An exciton in a square quantum well in a magnetic field

An electron and a hole with m_h/m_e = 3 lie between hard walls at z = 0 and 1. With p their relative momentum in the plane and r their distance, H = ½(p + A)² − 0.375∂²/∂z_e² − 0.125∂²/∂z_h² − 1/r, and A = (−y, x), in effective atomic units. In the continuum, enclose E, the lowest level with L_z = 0 that is even about the midplane, measured from ½π² + 1.

Bounds are rounded outwards (lower ones down, upper ones up), with the costs Δ rounded down, and θ and the lowest K up. Percentages come from the printed bounds, and the one after “at most” is rounded up.

With ρ the distance in the plane, 1/r ≤ 1/ρ, and dropping the diamagnetic term gives the two-dimensional level n = 1/2, E ≥ −2 − 1, the last term being B(L_z − 1)/2.

Subband n is sin(nπz). The next six pairs of electron and hole subbands of even parity, (1, 3), (2, 2), (1, 5), (2, 4), (3, 1) and (3, 3), cost 2, 3, 6, 6, 6 and 8 times ½π² more than the lowest, or at least Δ = 9.86, 14.8, 29.6, 29.6, 29.6 and 39.4. Hydrogen's ground state and the diamagnetic inequality give ⟨1/r⟩ ≤ √(2⟨K⟩) for the whole kinetic energy K. The ratio of that bound to K's excess over the threshold falls as K grows. So in the higher subbands it is greatest at their lowest K, about 15.9, where it's √31.8/9.86 ≤ θ = 0.58. So 0.42Δ is left after the attraction. Let V(ρ) be the elements of 1/r from the lowest subband, with V₁ the diagonal one. Keeping that subband alone, the planar well of depth V₁ bounds E from above. Completing a square with each higher subband's remaining cost gives the deeper well W = V₁ + ΣV²/(0.42Δ), which bounds it from below. The table shows three of the V. Its W sums five, unrounded, and charges the rest of the variance to the sixth Δ.
ρ | 1/ρ | V₁ | V to (1, 3) | V to (2, 2) | V to (1, 5) | variance of 1/r | W | 0.73/ρ + 0.31 + 0.5ρ²
0.04 | 25.0 | 8.02 | −1.7 | 3.2 | −0.034 | 41 | 12.1 | 18.6
0.06 | 16.7 | 6.84 | −1.3 | 2.5 | −0.034 | 20 | 8.99 | 12.5
0.09 | 11.1 | 5.70 | −0.95 | 1.8 | −0.032 | 8.5 | 6.72 | 8.43
0.1 | 10.0 | 5.41 | −0.87 | 1.6 | −0.032 | 6.7 | 6.23 | 7.62
0.2 | 5.00 | 3.63 | −0.40 | 0.73 | −0.025 | 1.1 | 3.78 | 3.98
0.3 | 3.33 | 2.73 | −0.22 | 0.39 | −0.018 | 0.28 | 2.78 | 2.79
0.5 | 2.00 | 1.82 | −0.082 | 0.14 | −0.0097 | 0.036 | 1.82 | 1.90
0.7 | 1.43 | 1.35 | −0.038 | 0.067 | −0.0053 | 0.0075 | 1.35 | 1.60
1 | 1.00 | 0.971 | −0.015 | 0.027 | −0.0024 | 0.0012 | 0.971 | 1.54
2 | 0.500 | 0.496 | −0.0022 | 0.0038 | −4.0e-4 | 2.5e-5 | 0.496 | 2.68
The last column is proved to exceed W, so E ≥ −1 − 0.31 − 0.73²/(2·0.5²) ≥ −2.38. The mean squared separation along z is 1·(1/6 − 1/π²) ≈ 0.0653, so far out V₁ ≈ 1/ρ − 0.0327/ρ³.

Fine staircases put V₁'s level between −1.733 and −1.724, so E ≤ −1.724. All the V² add up to the variance of 1/r in the lowest subband, so W's sum can stop after a few terms, with the remainder charged to the next Δ:
terms | next Δ | lower | gap/binding | seconds
0 | 9.86 | −2.119 | 23% | 0.4
1 | 14.8 | −1.977 | 15% | 0.4
2 | 29.6 | −1.889 | 9.6% | 0.4
3 | 29.6 | −1.889 | 9.6% | 0.4
5 | 39.4 | −1.872 | 8.6% | 0.4
So one subband misses at most 8.6% of the binding energy, which is taken at the upper bound. The staircases' own error is 6.1% of the last gap.

The one-subband state has ⟨ρ⟩ ≈ 0.625 and ⟨V₁⟩ ≈ 2.01, and ⟨V²⟩/Δ is 0.092/9.86 ≈ 0.0093 for (1, 3), 0.32/14.8 ≈ 0.022 for (2, 2), 1.9e-4/29.6 ≈ 6.4e-6 for (1, 5), 0.034/29.6 ≈ 0.0011 for (2, 4) and 0.092/29.6 ≈ 0.0031 for (3, 1) (uncertified).

Scaling the width, with each E measured from its own subband:
width | θ | lower | upper | gap/binding
0.3 | 0.17 | −2.2694 | −2.2552 | 0.63%
0.6 | 0.34 | −2.0131 | −1.9687 | 2.3%
0.8 | 0.46 | −1.9152 | −1.8340 | 4.4%
1 | 0.58 | −1.872 | −1.724 | 8.6%
1.2 | 0.7 | −1.919 | −1.633 | 18%